Free energy of the three-state Potts ferromagnet on the honeycomb lattice

The infinite honeycomb lattice has sites A and B in each cell (x,y). The bonds are A–B, A–B(−1,0), A–B(0,−1) and their translates, where a bare letter means cell 0. Each site has one of the colours a, b, c, and δᵢⱼ is 1 for equal colours and 0 otherwise. The Boltzmann weight has a factor 3^δᵢⱼ for each bond. Z sums these weights on a box of N sites with free boundaries. Bound p = lim (ln Z)/N, which is −βf per site.

Bounds are rounded outwards (lower ones down, upper ones up). Gaps and percentages come from the printed numbers.

Give the states a, b, c independent probabilities (7/8, 1/16, 1/16) on every site. By Gibbs–Bogoliubov, p is at least any state's entropy plus its mean log weight, here 0.46341 + 1.16016 ln 3, so p ≥ 1.7379.

Order the sites by y, then x, then letter, and write the weight as a product of one factor W per site, which depends on that site and on a few earlier ones, its shield. Summing over the last site turns its W into a number R(shield), and so on backwards, so each site multiplies Z by between min R and max R. Moving a positive factor from some sites in one W to their translates in another leaves p unchanged, and can make R more even. Each site is numbered 0, and its shield 1, 2, … is the first k of its list, but always includes those before the semicolon, with which it interacts.
A: B(−1,0), B(0,−1); B(1,−1), B(2,−1), B(3,−1), B(−2,0), B(4,−1), B(−3,0)
B: A; B(1,−1), B(−1,0), B(2,−1), B(3,−1), B(−2,0), B(4,−1), B(−3,0)
Shield states are listed up to permuting the colours.

With nothing moved, only the sites that interact with site 0 matter.
A: W = 3^(δ₀₁ + δ₀₂), so R(aa) = 9 + 2 = 11, R(ab) = 2×3 + 1 = 7.
B: W = 3^δ₀₁, and R = 3 + 2 = 5 always.
Hence 7 × 5 ≤ e^(2p) ≤ 11 × 5, and 1.777 ≤ p ≤ 2.004.

At k = 2, move factors from 1,2 of A to 0,2 of B.
A: W = 3^(δ₀₁ + δ₀₂) · (7/11)^δ₁₂, and R = 63/11 + 2×7/11 = 7 always.
B: W = 3^δ₀₁ · (11/7)^δ₀₂, so R(aa) = 33/7 + 2 = 47/7, R(ab) = 3 + 11/7 + 1 = 39/7.
Hence 7 × 39/7 ≤ e^(2p) ≤ 7 × 47/7, and 1.831 ≤ p ≤ 1.926.

At k = 3, move factors from 1,2 of A to 0,2 of B; 2,3 of A to 3,0 of B; 1,2 of B to 0,3 of A and 1,3 of B to 0,1 of A.
A: W = 3^(δ₀₁ + δ₀₂) · (5/8)^δ₁₂ · (13/14)^δ₂₃ · (17/14)^δ₀₃ · (32/31)^δ₀₁, so R(aaa) = 6.5471 + 2×0.5804 ≈ 7.708, R(aab) = 5.806 + 0.759 + 0.625 = 7.190, R(aba) = 3.760 + 3.000 + 1 = 7.760, R(abb) = 2.8756 + 3.3827 + 0.9286 ≈ 7.187, R(abc) = 3.097 + 3.000 + 1.214 = 7.311.
B: W = 3^δ₀₁ · (8/5)^δ₀₂ · (14/13)^δ₀₃ · (14/17)^δ₁₂ · (31/32)^δ₁₃, so R(aaa) = 4.124 + 2×0.798 = 5.720, R(aab) = 3.9529 + 0.8869 + 0.8235 ≈ 5.663, R(aba) = 3.130 + 1.550 + 0.969 = 5.649, R(abb) = 3.000 + 1.723 + 1 = 5.723, R(abc) = 3.000 + 1.600 + 1.077 = 5.677.
Hence, rounding outwards, 7.186 × 5.648 ≤ e^(2p) ≤ 7.761 × 5.724, and 1.851 ≤ p ≤ 1.897.

At k = 4, move factors from 1,2 of A to 0,2 of B; 1,3 of A to 0,4 of B; 2,3 of A to 3,0 of B; 1,2 of B to 0,3 of A; 1,3 of B to 0,1 of A and 1,4 of B to 0,4 of A.
A: W = 3^(δ₀₁ + δ₀₂) · (22/35)^δ₁₂ · (40/43)^δ₁₃ · (41/44)^δ₂₃ · (17/14)^δ₀₃ · (33/32)^δ₀₁ · (36/35)^δ₀₄, so R(aaaa) = 6.316 + 2×0.545 = 7.406, R(aaab) = 7.246, R(aaba) = 7.392, R(aabb) = 7.248, R(aabc) = 7.244, R(abaa) = 7.315, R(abab) = 7.295, R(abac) = 7.242, R(abba) = 7.291, R(abbb) = 7.306, R(abbc) = 2.8828 + 3.3945 + 0.9584 ≈ 7.236, R(abca) = 7.396, R(abcb) = 7.394, R(abcc) = 7.343.
B: W = 3^δ₀₁ · (35/22)^δ₀₂ · (43/40)^δ₀₄ · (44/41)^δ₀₃ · (14/17)^δ₁₂ · (32/33)^δ₁₃ · (35/36)^δ₁₄, so R(aaaa) = 5.828, R(aaab) = 5.747, R(aaba) = 5.768, R(aabb) = 5.704, R(aabc) = 3.9305 + 0.8838 + 0.8853 ≈ 5.700, R(abaa) = 5.705, R(abab) = 5.750, R(abac) = 5.707, R(abba) = 5.768, R(abbb) = 3.000 + 1.835 + 1 = 5.835, R(abbc) = 5.782, R(abca) = 5.725, R(abcb) = 5.783, R(abcc) = 5.745.
Hence, rounding outwards, 7.235 × 5.699 ≤ e^(2p) ≤ 7.406 × 5.836, and 1.859 ≤ p ≤ 1.884.

Next, arbitrary moved factors are optimized for each side separately, the lower one by a local search. The upper bound is then the Markov entropy decomposition, which replaces the entropy per site by that of a site given its shield. Gaps are relative to Δ = p − 1.6479, the gain over uniformly random states, which is 0.222 at the midpoint of the best bounds.
k | shield states | p ≥ | p ≤ | gap/Δ | time
1 | 3 | 1.795 | 2.004 | 94% | 0.08 s
2 | 4 | 1.831 | 1.926 | 43% | 0.09 s
3 | 10 | 1.854 | 1.895 | 18% | 0.1 s
4 | 28 | 1.8650 | 1.8748 | 4.4% | 0.1 s
5 | 82 | 1.8662 | 1.8741 | 3.6% | 0.2 s
6 | 244 | 1.8684 | 1.8706 | 0.99% | 0.5 s
7 | 730 | 1.8687 | 1.8703 | 0.72% | 5 s
8 | 2,188 | 1.86914 | 1.86968 | 0.24% | 4 s

Adding B(2,−1) for A and B(2,−1) for B at k = 4 divides the gap by 4.2, while adding B(3,−1) for A and B(3,−1) for B at k = 5 removes 19% of it. The Bethe approximation, 1.8649, lies 1.9% of Δ below the best lower bound. At k = 6, the upper bound is 2.004 with nothing moved, no better with one-site factors, 1.8741 with pairs, 1.8708 with triples and 1.8706 with four-site factors, as with all factors.

The local distribution that attains the k = 8 upper bound has, uncertified, ⟨δᵢⱼ⟩ = 0.620, against 0.773 in the product state. With the weight 3^(δᵢⱼ) changed to w^(δᵢⱼ), the bounds on p are these.
w | product state ≥ | k = 6 ≥ | k = 6 ≤
3/2 | 1.301 | 1.32984664 | 1.32984701
2 | 1.445 | 1.530366 | 1.530402
5/2 | 1.556 | 1.70806 | 1.70848
3 | 1.737 | 1.8684 | 1.8706
4 | 2.113 | 2.151 | 2.169
5 | 2.430 | 2.438 | 2.450
8 | 3.122 | 3.12409 | 3.12489